Contact wells on a network of wires

(a) A network has the vertices A, B, wires of lengths AB = 1, and no leads. A continuous ψ on it has the energy ∫ψ′² − Σgᵢψ(i)², with g = (1, 1/2) at the vertices. Enclose the lowest energy E₀.
(b) As in (a), with g = (1, 2).

Bounds are rounded outwards (lower ones down, upper ones up). Gaps and percentages come from the rounded numbers as printed.

(a) At fixed values v on the wells, the least ∫(ψ′² + κ²ψ²) is κv·Mv. A stretch of length L adds coth κL to M's diagonal at both ends and −1/sinh κL between them. So E₀ ≥ −κ² exactly when κM − diag g ≥ 0, and as no off-diagonal entry is positive it is enough that κ(Mv)ᵢ ≥ gᵢvᵢ for one positive v. Rational e^κ makes M rational.

κ = ln 5 gives (coth, 1/sinh) = (13/12, 5/12) for L = 1. With v = (1, 1),
  (2/3) ln 5 ≥ 1, as (Mv)₁ = 13/12 − 5/12 = 2/3
  (2/3) ln 5 ≥ 1/2, as (Mv)₂ = −5/12 + 13/12 = 2/3
so E₀ ≥ −ln²5 > −2.591.

κ = ln 4 gives (coth, 1/sinh) = (17/15, 8/15) for L = 1. With v = (4, 3),
  (44/15) ln 4 ≥ 4, as (Mv)₁ = 68/15 − 8/5 = 44/15
  (19/15) ln 4 ≥ 3/2, as (Mv)₂ = −32/15 + 17/5 = 19/15
so E₀ ≥ −ln²4 > −1.922.

κ = ln(11/3) gives (coth, 1/sinh) = (65/56, 33/56) for L = 1. Then v = (1, 1) has Mv = (4/7, 4/7), and κv·Mv = (4/7 + 4/7) ln(11/3) < 1 + 1/2 = Σgv². So E₀ ≤ −ln²(11/3) < −1.688.

So −1.922 ≤ E₀ ≤ −1.688, a gap of 13% of |E₀|. Numerically (uncertified) E₀ ≈ −1.8129. On the same scale the lower bounds −2.591 and −1.922 miss it by 43% and 6.0%, and the upper by 6.9%.

(b) κ = ln 12 gives (coth, 1/sinh) = (145/143, 24/143) for L = 1. With v = (1, 1),
  (11/13) ln 12 ≥ 1, as (Mv)₁ = 145/143 − 24/143 = 11/13
  (11/13) ln 12 ≥ 2, as (Mv)₂ = −24/143 + 145/143 = 11/13
so E₀ ≥ −ln²12 > −6.18.

κ = ln 9 gives (coth, 1/sinh) = (41/40, 9/40) for L = 1. With v = (1, 2),
  (23/40) ln 9 ≥ 1, as (Mv)₁ = 41/40 − 9/20 = 23/40
  (73/40) ln 9 ≥ 4, as (Mv)₂ = −9/40 + 41/20 = 73/40
so E₀ ≥ −ln²9 > −4.83.

κ = ln 8 gives (coth, 1/sinh) = (65/63, 16/63) for L = 1. Then v = (1, 2) has Mv = (11/21, 38/21), and κv·Mv = (11/21 + 76/21) ln 8 < 1 + 8 = Σgv². So E₀ ≤ −ln²8 < −4.32.

So −4.83 ≤ E₀ ≤ −4.32, a gap of 11% of |E₀|. Numerically (uncertified) E₀ ≈ −4.636. On the same scale the lower bounds −6.18 and −4.83 miss it by 33% and 4.2%, and the upper by 6.8%.